Grand potential of free fermions on the king's-move lattice at T = 1

The infinite king's-move lattice has a site at each integer (r₁,r₂). Bonds join sites that differ by (1,0), (0,1), (1,−1) or (1,1). Spinless fermions hop with the one-particle matrix h, whose elements are −1 on every bond, with site energies 1 measured from the chemical potential. With Boltzmann's constant 1, bound W = 1/2 − T ln 2 − Ω, where Ω is the grand potential per site.

Bounds are rounded outwards (lower ones down, upper ones up), and the gaps between them come from the printed numbers.

Over h's eigenvalues ε, Ω = ⟨ε⟩/2 − T⟨ln 2cosh(ε/2T)⟩. So W is the mean of g(x) = ln cosh((1/2)√x) over the spectrum of x = h². As a sum of T ln(1 + x/ν²) over Matsubara frequencies ν, g has derivatives of alternating sign. The largest absolute row sum of h is 9, so x ≤ 81.

Summing the squares in a row of hᵏ gives the diagonal of h²ᵏ.
h²: 9×1² = 9; h⁴: 9² + 4×3² + 12×2² + 4×1² = 169; h⁶: 4×24² + 4×18² + 4×7² + 16×6² + 16×3² + 5×1² = 4521; h⁸: 169² + 4×94² + 4×80² + 8×64² + 4×52² + 4×32² + 4×20² + 4×19² + 24×16² + 8×10² + 4×8² + 8×4² + 4×1² = 147561.

For k = 0, 1, …, the moments mₖ = ⟨xᵏ⟩ begin 1, 9, 169, 4521, 147561, 5424049, 214395721, 8867984841. The means of (81 − x)xᵏ begin 72, 560, 9168, 218640, 6528392, 224952248.

A Gauss, Radau or Lobatto rule replaces the spectrum by a few weighted nodes with the same moments up to order K, fixing none, one or both ends of x's range as nodes. The others are the roots of a polynomial that is orthogonal under the weight which vanishes at those ends. The rule integrates a Hermite interpolant of g, whose remainder has one sign, so rules with a node at 0 give lower bounds and the others upper bounds.
K = 1: Lobatto gives (8/9) g(0) + (1/9) g(81), so W ≥ 0.422.
   Gauss gives g(9), so W ≤ 0.856.
K = 2: Radau gives (88/169) g(0) + (81/169) g(169/9), so W ≥ 0.712.
   Radau gives (648/659) g(70/9) + (11/659) g(81) ≈ 0.748 + 0.064, so W ≤ 0.812.
K = 3: Lobatto gives 0.4666 g(0) + 0.5293 g(573/35) + 0.004137 g(81) ≈ 0 + 0.7131 + 0.0157, so W ≥ 0.728.
   Gauss, from the roots of 11x² − 375x + 1516, gives 0.8255 g(4.687) + 0.1745 g(29.40) ≈ 0.411 + 0.353, so W ≤ 0.764.
K = 4: Radau, from the roots of 379x² − 17625x + 140574, gives 0.32723 g(0) + 0.59133 g(10.22) + 0.081439 g(36.28) ≈ 0 + 0.559 + 0.189, so W ≥ 0.748.
   Radau, from the roots of 2707x² − 82875x + 299892, gives 0.7862 g(4.193) + 0.2128 g(26.42) + 0.001013 g(81) ≈ 0.355 + 0.401 + 0.004, so W ≤ 0.760.
K = 5: Lobatto, from the roots of 299892x² − 12901625x + 94131627, gives 0.3019 g(0) + 0.5962 g(9.311) + 0.10165 g(33.709) + 0.0002747 g(81) ≈ 0 + 0.5239 + 0.2249 + 0.0010, so W ≥ 0.7498.
   Gauss, from the roots of 184x³ − 11183x² + 157779x − 361948, gives 0.634669 g(2.83836) + 0.32264 g(16.879) + 0.04269 g(41.06) ≈ 0.20270 + 0.44439 + 0.10725, so W ≤ 0.7544.

Gaps are relative to the last row's midpoint, W ≈ 0.753, and some odd K are skipped.
K | W ≥ | W ≤ | gap/W
6 | 0.7525 | 0.7540 | 0.20%
7 | 0.75270 | 0.75325 | 0.073%
8 | 0.75297 | 0.75318 | 0.028%
10 | 0.753038 | 0.753068 | 0.0040%
12 | 0.7530470 | 0.7530515 | 0.00060%
14 | 0.75304841 | 0.75304909 | 9.0×10⁻⁵%
These rules and 20 exact moments took 0.09 s. The high-temperature series begins 9/8 − 169/192 + 1507/960 − 836179/215040 ≈ −2.074, with growing terms from the second on. At K = 8, knowing only x ≤ 162 gives W ≤ 0.75322, and having no ceiling W ≤ 0.75325, which multiply the gap by 1.2 and 1.3.

Now reverse the hopping's sign on the (0,1) bonds.
h²: 9×1² = 9; h⁴: 9² + 4×6² + 4×4² + 4×3² + 8×2² + 4×1² = 361; h⁶: 49² + 4×42² + 4×36² + 4×21² + 8×18² + 4×9² + 4×7² + 8×6² + 8×3² + 4×1² = 19881.
The moments become 1, 9, 361, 19881, 1225449, 80156209, …, first differing at m₂. With the same K for both models, it takes K = 2 to prove that this raises Ω, by W ≤ 0.705 against the old bound, W ≥ 0.712.